Bounds without integrals for a well between two plateaus

(a) A particle on the line has H = −d²/dx² + V with V = 8 tanh⁴x + (1/2) tanh²x + (1/2) tanh x (ħ²/2m = 1). E₀ is its lowest energy. Enclose E₀ between the extremes of local energies.
(b) As in (a), with V = 8 tanh⁴x + (1/2) tanh²x + tanh x.
(c) As in (a), with V = 8 tanh⁴x + (1/2) tanh²x + 4 tanh x.

Bounds are rounded outwards (lower ones down, upper ones up). Gaps and percentages come from the rounded numbers as printed.

(a) Put t = tanh x ∈ (−1, 1), so that t′ = 1 − t² and V = 8t⁴ + t²/2 + t/2, which tends to 8 on the left and 9 on the right.

The positive function φ = exp(−∫W dx) has the local energy U = Hφ/φ = V + W′ − W². Barta's inequality gives E₀ ≥ inf U. If φ has finite energy, its energy is an average of U, so E₀ ≤ sup U too.

With W = bt³ + at, U = −b²t⁶ + (−2ab − 3b + 8)t⁴ + (−a² − a + 3b + 1/2)t² + t/2 + a, and inf U is largest near a = 1.46 and b = 1.12. For W = t³ + 3t/2,
  W′ = −3t⁴ + 3t²/2 + 3/2 and W² = t⁶ + 3t⁴ + 9t²/4
  U = −t⁶ + 2t⁴ − t²/4 + t/2 + 3/2
  U − 41/32 = −t⁶ + 2t⁴ − t²/4 + t/2 + 7/32 = (t + 1/2)²[(t − 1/2)²[(t + 1)(1 − t) + 1/2] + 1/2] + t²/16 ≥ 0
so E₀ ≥ 41/32 > 1.28.

The same form can make sup U small instead. For W = t³ + 7t/4,
  W′ = −3t⁴ + 5t²/4 + 7/4 and W² = t⁶ + 7t⁴/2 + 49t²/16
  U = −t⁶ + 3t⁴/2 − 21t²/16 + t/2 + 7/4
  3701/2048 − U = t⁶ − 3t⁴/2 + 21t²/16 − t/2 + 117/2048 = (t − 1/4)²[(t − 3/4)²[(t + 1)² + 1/8] + (9/32 − t/8)] + 35t²/256 ≥ 0
so E₀ ≤ 3701/2048 < 1.81. Here W runs from −11/4 to 11/4, so φ decays at both ends.

So 1.28 ≤ E₀ ≤ 1.81, a gap of 33% of the zero-point energy (1.63). Numerically (uncertified) E₀ ≈ 1.558. On the same scale the lower bound misses it by 17%, and the upper by 15%.

(b) Put t = tanh x ∈ (−1, 1), so that t′ = 1 − t² and V = 8t⁴ + t²/2 + t, which tends to 15/2 on the left and 19/2 on the right.

With W = bt³ + at, U = −b²t⁶ + (−2ab − 3b + 8)t⁴ + (−a² − a + 3b + 1/2)t² + t + a, and inf U is largest near a = 1.34 and b = 1.19. For W = t³ + 4t/3,
  W′ = −3t⁴ + 5t²/3 + 4/3 and W² = t⁶ + 8t⁴/3 + 16t²/9
  U = −t⁶ + 7t⁴/3 + 7t²/18 + t + 4/3
  U − 31/32 = −t⁶ + 7t⁴/3 + 7t²/18 + t + 35/96 = (t + 1/2)²[(t − 1/2)²[(t + 1)(1 − t) + 5/6] + 1] + 53t²/144 ≥ 0
so E₀ ≥ 31/32 > 0.96.

The same form can make sup U small instead. For W = t³ + 9t/5,
  W′ = −3t⁴ + 6t²/5 + 9/5 and W² = t⁶ + 18t⁴/5 + 81t²/25
  U = −t⁶ + 7t⁴/5 − 77t²/50 + t + 9/5
  2 − U = t⁶ − 7t⁴/5 + 77t²/50 − t + 1/5 = (t − 1/2)²[(t − 1/2)²[(t + 1)² + 1/10] + (431/840 − 3t/10)] + (121/8400)(t + 5/11)² ≥ 0
so E₀ ≤ 2. Here W runs from −14/5 to 14/5, so φ decays at both ends.

So 0.96 ≤ E₀ ≤ 2.00, a gap of 61% of the zero-point energy (1.71). Numerically (uncertified) E₀ ≈ 1.514. On the same scale the lower bound misses it by 32%, and the upper by 28%.

(c) Put t = tanh x ∈ (−1, 1), so that t′ = 1 − t² and V = 8t⁴ + t²/2 + 4t, which tends to 9/2 on the left and 25/2 on the right.

With W = at², U = (8 − a²)t⁴ − 2at³ + t²/2 + (2a + 4)t, and inf U is largest near a = −2.00. For W = −2t²,
  W′ = 4t³ − 4t and W² = 4t⁴
  U = 4t⁴ + 4t³ + t²/2
  U + 1/5 = 4t⁴ + 4t³ + t²/2 + 1/5 = 4(t² + t/2 − 1/8)² + (1/2)(t + 1/2)² + 1/80 ≥ 0
so E₀ ≥ −1/5 = −0.2.

With W = kt² + bt + a, U = (8 − k²)t⁴ − (2bk + 2k)t³ + (−2ak − b² − b + 1/2)t² + (−2ab + 2k + 4)t + b − a², and inf U is largest near a = 0.860, b = 1.33 and k = −1.27. For W = −4t²/3 + 4t/3 + 5/6,
  W′ = 8t³/3 − 4t²/3 − 8t/3 + 4/3 and W² = 16t⁴/9 − 32t³/9 − 4t²/9 + 20t/9 + 25/36
  U = 56t⁴/9 + 56t³/9 − 7t²/18 − 8t/9 + 23/36
  U − 5/12 = 56t⁴/9 + 56t³/9 − 7t²/18 − 8t/9 + 2/9 = (56/9)(t² + t/2 − 1/6)² + (7/54)(t + 4/7)² + 4/567 ≥ 0
so E₀ ≥ 5/12 > 0.41.

The same form can make sup U small instead. For W = −t² + 13t/5 + 9/5,
  W′ = 2t³ − 13t²/5 − 2t + 13/5 and W² = t⁴ − 26t³/5 + 79t²/25 + 234t/25 + 81/25
  U = 7t⁴ + 36t³/5 − 263t²/50 − 184t/25 − 16/25
  109/80 − U = (t + 1/2)²[(1 − t)(7t + 36/5) + 1/100] + (1/5)(t + 1) ≥ 0
so E₀ ≤ 109/80 < 1.37. Here W runs from −9/5 to 17/5, so φ decays at both ends.

So 0.41 ≤ E₀ ≤ 1.37, a gap of 46% of the zero-point energy (2.08). Numerically (uncertified) E₀ ≈ 0.696. On the same scale the lower bounds −0.20 and 0.41 miss it by 43% and 14%, and the upper by 32%.